Grand potential of free fermions on the deltoidal trihexagonal lattice at T = 1

The infinite deltoidal trihexagonal lattice has sites A to F in each cell (r₁,r₂). The bonds are A–B, A–C, A–F(0,−1), B–D(−1,0), B–E, B–E(0,−1), C–D, C–E, C–E(1,−1), D–F, E–F, E–F(−1,0) and their translates, where a bare letter means cell 0. Spinless fermions hop with the one-particle matrix h, whose elements are −1 on every bond, with site energies −1 on A, B, C, D, F and 1 on E measured from the chemical potential. With Boltzmann's constant 1, bound W = −1/3 − T ln 2 − Ω, where Ω is the grand potential per site.

Bounds are rounded outwards (lower ones down, upper ones up), and the gaps between them come from the printed numbers.

Over h's eigenvalues ε, Ω = ⟨ε⟩/2 − T⟨ln 2cosh(ε/2T)⟩. So W is the mean of g(x) = ln cosh((1/2)√x) over the spectrum of x = h². As a sum of T ln(1 + x/ν²) over Matsubara frequencies ν, g has derivatives of alternating sign. The absolute entries of h map the site weights (2, 3, 3, 2, 4, 3) to (11, 15, 15, 11, 22, 15), at most 11/2 times as much, so x ≤ 121/4.

Summing the squares in a row of hᵏ gives the diagonal of h²ᵏ.
At A and D, h²: 4×1² = 4; h⁴: 4² + 6×2² + 3×1² = 43; h⁶: 3×11² + 10² + 9×3² + 9×2² = 580; h⁸: 43² + 3×30² + 3×28² + 3×20² + 6×8² + 3×6² + 6×5² + 9×4² + 6×2² = 8911.
At B, C and F, h²: 5×1² = 5; h⁴: 5² + 6×2² + 6×1² = 55; h⁶: 2×12² + 2×11² + 9² + 6×4² + 4×3² + 4×2² + 12×1² = 771; h⁸: 55² + 4×34² + 2×28² + 4×19² + 2×18² + 10×8² + 14×4² + 18×1² = 12191.
At E, h²: 7×1² = 7; h⁴: 7² + 6×2² + 6×1² = 79; h⁶: 6×12² + 7² + 6×4² + 6×2² + 24×1² = 1057; h⁸: 79² + 6×30² + 6×24² + 6×8² + 6×6² + 6×4² + 18×2² + 6×1² = 15871.

For k = 0, 1, …, the moments mₖ = ⟨xᵏ⟩ begin 1, 5, 55, 755, 11711, 196555, 3482009, 64114909. The means of (121/4 − x)xᵏ begin 101/4, 385/4, 3635/4, 44511/4, 630811/4, 9855119/4.

A Gauss, Radau or Lobatto rule replaces the spectrum by a few weighted nodes with the same moments up to order K, fixing none, one or both ends of x's range as nodes. The others are the roots of a polynomial that is orthogonal under the weight which vanishes at those ends. The rule integrates a Hermite interpolant of g, whose remainder has one sign, so rules with a node at 0 give lower bounds and the others upper bounds.
K = 1: Lobatto gives (101/121) g(0) + (20/121) g(121/4), so W ≥ 0.340.
   Gauss gives g(5), so W ≤ 0.527.
K = 2: Radau gives (6/11) g(0) + (5/11) g(11), so W ≥ 0.454.
   Radau gives 0.9551 g(385/101) + 0.04494 g(121/4) ≈ 0.397 + 0.093, so W ≤ 0.490.
K = 3: Lobatto gives 0.4977 g(0) + 0.48991 g(727/77) + 0.01238 g(121/4) ≈ 0 + 0.43527 + 0.02551, so W ≥ 0.4607.
   Gauss, from the roots of x² − 16x + 25, gives 0.7402 g(8 − √39) + 0.25981 g(8 + √39) ≈ 0.15173 + 0.31610, so W ≤ 0.4679.
K = 4: Radau, from the roots of 75x² − 1703x + 7408, gives 0.4074 g(0) + 0.4537 g(5.865) + 0.138883 g(16.8419) ≈ 0 + 0.27348 + 0.19099, so W ≥ 0.4644.
   Radau, from the roots of 109455x² − 1548068x + 1961755, gives 0.6896197 g(1.40725) + 0.3060136 g(12.736) + 0.004366725 g(121/4) ≈ 0.11480 + 0.34244 + 0.00900, so W ≤ 0.4663.
K = 5: Lobatto, from the roots of x² − 20.6613x + 79.4617, gives 0.3854 g(0) + 0.43844 g(5.1095) + 0.174685 g(15.5518) + 0.001426 g(121/4) ≈ 0 + 0.235127 + 0.226712 + 0.002939, so W ≥ 0.46477.
   Gauss, from the roots of 7545x³ − 210405x² + 1370576x − 977080, gives 0.5731 g(0.8109) + 0.34153 g(8.6823) + 0.0853573 g(18.3935) ≈ 0.05623 + 0.28392 + 0.12504, so W ≤ 0.46519.

Gaps are relative to the last row's midpoint, W ≈ 0.465, and K = 9 is skipped.
K | W ≥ | W ≤ | gap/W
6 | 0.46500 | 0.46511 | 0.024%
7 | 0.465023 | 0.465051 | 0.0060%
8 | 0.4650398 | 0.4650465 | 0.0014%
10 | 0.46504199 | 0.46504246 | 0.00010%
These rules and 20 exact moments took 0.3 s. The high-temperature series begins 5/8 − 55/192 + 151/576 − 28441/92160 ≈ 0.2921. Over a range of T, K = 8 gives:
T | W ≥ | W ≤
4 | 0.152012 | 0.152013
2 | 0.283073 | 0.283074
1 | 0.465039 | 0.465047
1/2 | 0.63803 | 0.63888
1/4 | 0.7540 | 0.7636

Now reverse the hopping's sign on the B–D(−1,0) bonds.
At A, h²: 4×1² = 4; h⁴: 4² + 6×2² + 3×1² = 43; h⁶: 3×11² + 10² + 5×3² + 9×2² + 4×1² = 548.
At B, h²: 5×1² = 5; h⁴: 5² + 4×2² + 6×1² = 47; h⁶: 11² + 2×10² + 9² + 7² + 3×4² + 2×3² + 4×2² + 14×1² = 547.
At C and F, h²: 5×1² = 5; h⁴: 5² + 5×2² + 6×1² = 51; h⁶: 12² + 11² + 10² + 2×9² + 4×4² + 3² + 5×2² + 15×1² = 635.
At D, h²: 4×1² = 4; h⁴: 4² + 4×2² + 3×1² = 35; h⁶: 10² + 2×9² + 7² + 5×3² + 3×2² + 4×1² = 372.
At E, h²: 7×1² = 7; h⁴: 7² + 4×2² + 6×1² = 71; h⁶: 2×12² + 4×10² + 7² + 3×4² + 6×2² + 24×1² = 833.
The moments become 1, 5, 149/3, 595, 7839, 329105/3, …, first differing at m₂. With the same K for both models, it takes K = 3 to prove that this lowers Ω, by W ≥ 0.4696 against the old bound, W ≤ 0.4679.